Two electrons in a triple well, in one dimension

Two electrons (ħ = m = 1) move in the continuum on the whole line, in the potential v(x) = −2 exp(−(x + 3)²/0.5625) − 2 exp(−x²/0.5625) − 2 exp(−(x − 3)²/0.5625). They have the softened Coulomb repulsion w(r) = 1/√(r² + 0.25). E is the lowest singlet, and E′ the lowest triplet.

Bounds, including those on v and orbital energies, are rounded outwards (lower ones down, upper ones up). Gaps come from the printed numbers.

Cutting the line at ±9 with Neumann conditions can only lower E, and v ≥ −0.001 outside. With one or two electrons out there, their repulsion dropped and the rest bounded as below, the energy is at least −1.066 − 0.001 = −1.067 or −2 × 0.001 = −0.002. So a lower bound for |x| < 9 holds on the whole line, up to −1.067.

Inside the cuts, orbitals 1 to 3 have energies of at least −1.066, −1.000, −0.919. Dropping w gives E ≥ −2 × 1.066 = −2.132.

A preliminary trial state gives E ≤ −1.84. Bazley's inequality w ≥ P[P(w + c)⁻¹P]⁻¹P − c holds for any projection P and shift c > 0. If P keeps the orbital products with energy under the cutoff −1.84 + c, all others stay at or above −1.84, and a finite matrix gives the bound. For the orbitals (1,1) alone, ⟨w⟩ ≈ 0.700 would become 1/0.8117 − 0.7 ≈ 0.532 at c = 0.7. The cutoff −1.14 keeps six singlets and gives −1.851. The final trial state's main configurations in the first eight orbitals have these uncertified weights.
orbitals | energy | in that matrix's lowest state | in the final trial state
(2,2) | −2 × 1.000 = −2.000 | 0.4230 | 0.4244
(1,1) | −2 × 1.066 = −2.132 | 0.3562 | 0.3534
(1,3) | −1.066 − 0.919 = −1.985 | 0.2099 | 0.2105
(3,3) | −2 × 0.919 = −1.838 | 0.0109 | 0.0113
all others | – | under 0.0005 | 0.0004

Rayleigh–Ritz with walls at ±9 gives upper bounds, and gaps are relative to w's effect, 0.282.
c | cutoff | Neumann states | lower | upper | gap | time
0.7 | −1.14 | 6 | −1.8501 | −1.8490 | 0.39% | 20 ms
1.5 | −0.34 | 23 | −1.84977 | −1.84957 | 0.071% | 20 ms
3 | 1.16 | 61 | −1.849727 | −1.849711 | 0.0057% | 30 ms
So −1.849727 ≤ E ≤ −1.849711. Removing one electron leaves one electron in [−1.06547, −1.06546], costing 0.784241 to 0.784267.

The same method encloses the other state.
state | bound without w (inside the cuts) | main orbitals and weight | lower | upper | minus E
lowest triplet | −2.066 | (1,2), 82% | −1.849064 | −1.849044 | [0.000647, 0.000683]

Other repulsions give:
w | E | E′ − E
0.1/√(r² + 0.25) | [−2.07313, −2.07311] | [0.03417, 0.03420]
0.25/√(r² + 0.25) | [−2.01675, −2.01674] | [0.01387, 0.01389]
0.5/√(r² + 0.25) | [−1.95191, −1.95190] | [0.00413, 0.00415]
1.5/√(r² + 0.25) | [−1.75783, −1.75781] | [0.00015, 0.00018]